Bounds on the charge gap of an acyclic C₁₀H₁₂ non-Kekulé diradical in the Hubbard model

The molecule is C₁₀H₁₂, with the SMILES [CH2]C(=C)C(=C)C([CH2])=CC=C. Its 10 carbons, numbered in that order, have one π orbital each, and the nine bonds are 1–2–3, 4–5, 6–7, 8–9–10, 2–4, 4–6 and 6–8. The Hamiltonian is H = −t Σ hᵢⱼ + U Σ nᵢ↑nᵢ↓, where hᵢⱼ = Σσ (c†ᵢσ cⱼσ + h.c.) hops along a bond. Here t = 1 and U = 6, so energies are in units of t.

E(N) is the lowest energy of this finite lattice model with N π electrons and any spin. We bound Δ = E(11) + E(9) − 2E(10), the model's ionization energy less its electron affinity.

Bounds are rounded outwards (lower ones down, upper ones up). Differences and percentages come from the printed numbers.

The Hückel levels are ±2.1753, ±1.6180, ±1.1260, ±0.6180 and 0 (twice), so 10 free electrons leave an open shell, with two in the two orbitals at 0. The graph is bipartite, so particle–hole symmetry gives E(11) = E(9) + 6.

energy | N = 9 | N = 10 | N = 11 | second difference
free electrons | −11.0746 | −11.0746 | −11.0746 | 0.0000
least interaction energy | 0 | 0 | 6 | 6
best determinant found (upper bounds) | −3.856 | −2.898 | 2.144 | 4.084
Lanczos vector (upper bounds) | −5.050 | −3.716 | 0.950 | 3.332

The Lanczos vectors have spins 1/2, 1 and 1/2. To prove Δ > 0, lower bounds on E(9) and E(11) must add up to more than 2×(−3.716) = −7.432. For each N we minimize ⟨H⟩ over moments for which ⟨A†B⟩ is a positive semidefinite matrix and ⟨A†(Σnᵢ − N)⟩ = 0, averaging over the symmetry (1↔3), and verify the dual solution in interval arithmetic. For N = 9 and 11 every multiplet has a member with total Sᶻ = ½, so that is fixed too. Rung 0 draws A and B from 1, cᵢσ, nᵢ, nᵢ↑nᵢ↓, cᵢ↑cᵢ↓ and the spins Sᵢ, and each later rung adds a family, all together with adjoints, spin-rotated images and i ↔ j.

rung | added | most moments | seconds | E(9) ≥ | E(10) ≥ | E(11) ≥ | Δ ≥ | Δ ≤
0 | – | 505 | 0.9 | −11.075 | −11.075 | −5.075 | −8.718 | 18.050
1 | nᵢ↓cᵢ↑ on the 10 atoms | 725 | 1.1 | −6.457 | −4.694 | −0.457 | 0.518 | 5.288
2 | Sᶻᵢcⱼ↑ + S⁻ᵢcⱼ↓ on the 9 bonds | 1421 | 5.7 | −5.728 | −4.121 | 0.272 | 1.976 | 4.142
3 | Sᶻᵢcₖ↑ + S⁻ᵢcₖ↓ on the 11 pairs i, k two bonds apart | 2826 | 33 | −5.537 | −3.858 | 0.463 | 2.358 | 3.616
4 | nᵢcⱼ↑ on the 9 bonds | 4204 | 97 | −5.429 | −3.848 | 0.571 | 2.574 | 3.596

Rung 1 is the first to prove Δ > 0. By the last, 10 electrons are favoured over both 9 and 11 for every chemical potential between −3.716 + 5.429 = 1.713 and 0.571 + 3.716 = 4.287. Rung 3 shows that the determinants' 4.084 is too high. The last brackets on the three energies are 0.379, 0.132 and 0.379 wide, which makes that on Δ 1.022 wide, or 31% of the trial states' |Δ|.

Rung 3 gives these bounds when it is told less about the sector.

rung 3 with | E(9) ≥ | E(10) ≥ | E(11) ≥ | Δ ≥ | Δ ≤
no condition on Sᶻ | −5.545 | −3.858 | 0.455 | 2.342 | 3.616
only ⟨Σnᵢ⟩ = N | −5.545 | −3.858 | 0.455 | 2.342 | 3.616

These are some of the last rung's uncertified moments, with the symmetry-averaged trial states' in brackets.

moment | N = 9 | N = 10 | N = 11
⟨n₁⟩ | 0.931 (0.993) | 1.000 (1.000) | 1.069 (1.007)
⟨n₂⟩ | 0.879 (0.981) | 1.000 (1.000) | 1.121 (1.019)
⟨n₄⟩ | 0.849 (0.921) | 1.000 (1.000) | 1.151 (1.079)
⟨n₅⟩ | 0.921 (0.954) | 1.000 (1.000) | 1.079 (1.046)
⟨n₆⟩ | 0.838 (0.779) | 1.000 (1.000) | 1.162 (1.222)
⟨n₇⟩ | 0.922 (0.864) | 1.000 (1.000) | 1.078 (1.136)
⟨n₈⟩ | 0.867 (0.753) | 1.000 (1.000) | 1.133 (1.247)
Σ⟨nᵢ↑nᵢ↓⟩ | 0.379 (0.406) | 0.519 (0.510) | 1.379 (1.406)

For other values of U rung 2 gives:

U | E(9) | E(10) | E(11) | Δ ≥ | trial Δ | Δ ≤
1 | [−9.428, −9.321] | [−9.100, −8.994] | [−8.428, −8.321] | 0.132 | 0.346 | 0.558
2 | [−8.222, −7.951] | [−7.545, −7.328] | [−6.222, −5.951] | 0.212 | 0.754 | 1.188
4 | [−6.656, −6.113] | [−5.420, −5.048] | [−2.656, −2.113] | 0.784 | 1.870 | 2.614
8 | [−5.137, −4.403] | [−3.282, −2.902] | [2.863, 3.597] | 3.530 | 4.998 | 5.758
16 | [−4.080, −3.326] | [−1.756, −1.514] | [11.920, 12.674] | 10.868 | 12.376 | 12.860